Squares of differential operators for a position-dependent mass

(a) On the line, with p = −i d/dx, let H = 3px²p + p² + 3x⁴ − x. Enclose E₀, the infimum of ⟨H⟩.
(b) As in (a), with H = 3px²p + p² + 3x⁴ − 3x.
(c) As in (a), with H = 3px²p + p² + 3x⁴ − 4x.

Bounds are rounded outwards (lower ones down, upper ones up). Gaps and percentages come from the rounded numbers as printed.

(a) H is real, so take ψ real. Products are reduced by parts: ∫fψψ′ = −½∫f′ψ².

The squares
  3‖x²ψ + (1/12)ψ′ − (7/18)ψ‖² = ⟨(1/48)p² + 3x⁴ − (7/3)x² − (1/2)x + 49/108⟩
  3‖xψ′‖² = ⟨3px²p⟩
  (47/48)‖ψ′ + (72/47)xψ − (22/141)ψ‖² = ⟨(47/48)p² + (108/47)x² − (22/47)x − 7493/5076⟩
  (5/141)‖xψ − (9/20)ψ‖² = ⟨(5/141)x² − (3/94)x + 27/3760⟩
add up to ⟨H − 731/720⟩, so E₀ ≥ 731/720 > 1.01.

Mixing xψ′ into the squares does better:
  3‖x²ψ + xψ′ + (5/18)ψ‖² = ⟨3px²p + 3x⁴ − (22/3)x² − 65/108⟩
  ‖ψ′ + (8/3)xψ − (1/6)ψ‖² = ⟨p² + (64/9)x² − (8/9)x − 95/36⟩
  (2/9)‖xψ − (1/4)ψ‖² = ⟨(2/9)x² − (1/9)x + 1/72⟩
These add up to ⟨H − 697/216⟩, so E₀ ≥ 697/216 > 3.22.

The state e^(−x²) has ⟨px²p⟩ = 3/4, ⟨p²⟩ = 1, ⟨x⁴⟩ = 3/16 and ⟨x⟩ = 0, so E₀ ≤ 9/4 + 1 + 9/16 = 61/16 < 3.82.

So 3.22 ≤ E₀ ≤ 3.82, a gap of 25% of the height above the least value of H's Weyl symbol (2.44). Numerically (uncertified) E₀ ≈ 3.612. On the same scale the lower bounds 1.01 and 3.22 miss it by 107% and 16%, and the upper by 8.5%.

(b) The squares
  3‖x²ψ + (1/4)ψ′ − (1/3)ψ‖² = ⟨(3/16)p² + 3x⁴ − 2x² − (3/2)x + 1/3⟩
  3‖xψ′‖² = ⟨3px²p⟩
  (13/16)‖ψ′ + (20/13)xψ − (8/13)ψ‖² = ⟨(13/16)p² + (25/13)x² − (20/13)x − 49/52⟩
  (1/13)‖xψ + (1/4)ψ‖² = ⟨(1/13)x² + (1/26)x + 1/208⟩
add up to ⟨H − 29/48⟩, so E₀ ≥ 29/48 > 0.60.

Mixing xψ′ into the squares does better:
  3‖x²ψ + (35/36)xψ′ − (1/36)ψ′ + (1/4)ψ‖² = ⟨(1225/432)px²p − (35/216)pxp + (1/432)p² + 3x⁴ − (29/4)x² + (1/6)x − 13/24⟩
  (71/432)‖xψ′ + (35/71)ψ′ + (108/71)xψ + (9/71)ψ‖² = ⟨(71/432)px²p + (35/216)pxp + (1225/30672)p² + (27/71)x² − (31/71)x − 241/1704⟩
  (68/71)‖ψ′ + (2167/816)xψ − (139/272)ψ‖² = ⟨(68/71)p² + (4695889/695232)x² − (301213/115872)x − 531461/231744⟩
  (1129/9792)‖xψ − (639/1129)ψ‖² = ⟨(1129/9792)x² − (71/544)x + 45369/1228352⟩
These add up to ⟨H − 9956/3387⟩, so E₀ ≥ 9956/3387 > 2.93.

The state e^(−(x − 1/4)²) has ⟨px²p⟩ = 13/16, ⟨p²⟩ = 1, ⟨x⁴⟩ = 73/256 and ⟨x⟩ = 1/4, so E₀ ≤ 39/16 + 1 + 219/256 − 3/4 = 907/256 < 3.55.

So 2.93 ≤ E₀ ≤ 3.55, a gap of 19% of the height above the least value of H's Weyl symbol (3.26). Numerically (uncertified) E₀ ≈ 3.339. On the same scale the lower bounds 0.60 and 2.93 miss it by 84% and 13%, and the upper by 6.5%.

(c) The squares
  3‖x²ψ + (2/5)ψ′ − (1/3)ψ‖² = ⟨(12/25)p² + 3x⁴ − 2x² − (12/5)x + 1/3⟩
  3‖xψ′‖² = ⟨3px²p⟩
  (13/25)‖ψ′ + (25/13)xψ − (10/13)ψ‖² = ⟨(13/25)p² + (25/13)x² − (20/13)x − 9/13⟩
  (1/13)‖xψ − (2/5)ψ‖² = ⟨(1/13)x² − (4/65)x + 4/325⟩
add up to ⟨H − 26/75⟩, so E₀ ≥ 26/75 > 0.34.

Mixing xψ′ into the squares does better:
  3‖x²ψ + (35/36)xψ′ − (1/36)ψ′ + (1/4)ψ‖² = ⟨(1225/432)px²p − (35/216)pxp + (1/432)p² + 3x⁴ − (29/4)x² + (1/6)x − 13/24⟩
  (71/432)‖xψ′ + (35/71)ψ′ + (144/71)xψ − (27/71)ψ‖² = ⟨(71/432)px²p + (35/216)pxp + (1225/30672)p² + (48/71)x² − (196/213)x − 133/1704⟩
  (68/71)‖ψ′ + (533/204)xψ − (131/204)ψ‖² = ⟨(68/71)p² + (284089/43452)x² − (69823/21726)x − 91571/43452⟩
  (11/306)‖xψ − (5/11)ψ‖² = ⟨(11/306)x² − (5/153)x + 25/3366⟩
These add up to ⟨H − 359/132⟩, so E₀ ≥ 359/132 > 2.71.

The state e^(−(x − 1/4)²) has ⟨px²p⟩ = 13/16, ⟨p²⟩ = 1, ⟨x⁴⟩ = 73/256 and ⟨x⟩ = 1/4, so E₀ ≤ 39/16 + 1 + 219/256 − 1 = 843/256 < 3.30.

So 2.71 ≤ E₀ ≤ 3.30, a gap of 16% of the height above the least value of H's Weyl symbol (3.69). Numerically (uncertified) E₀ ≈ 3.106. On the same scale the lower bounds 0.34 and 2.71 miss it by 75% and 11%, and the upper by 5.3%.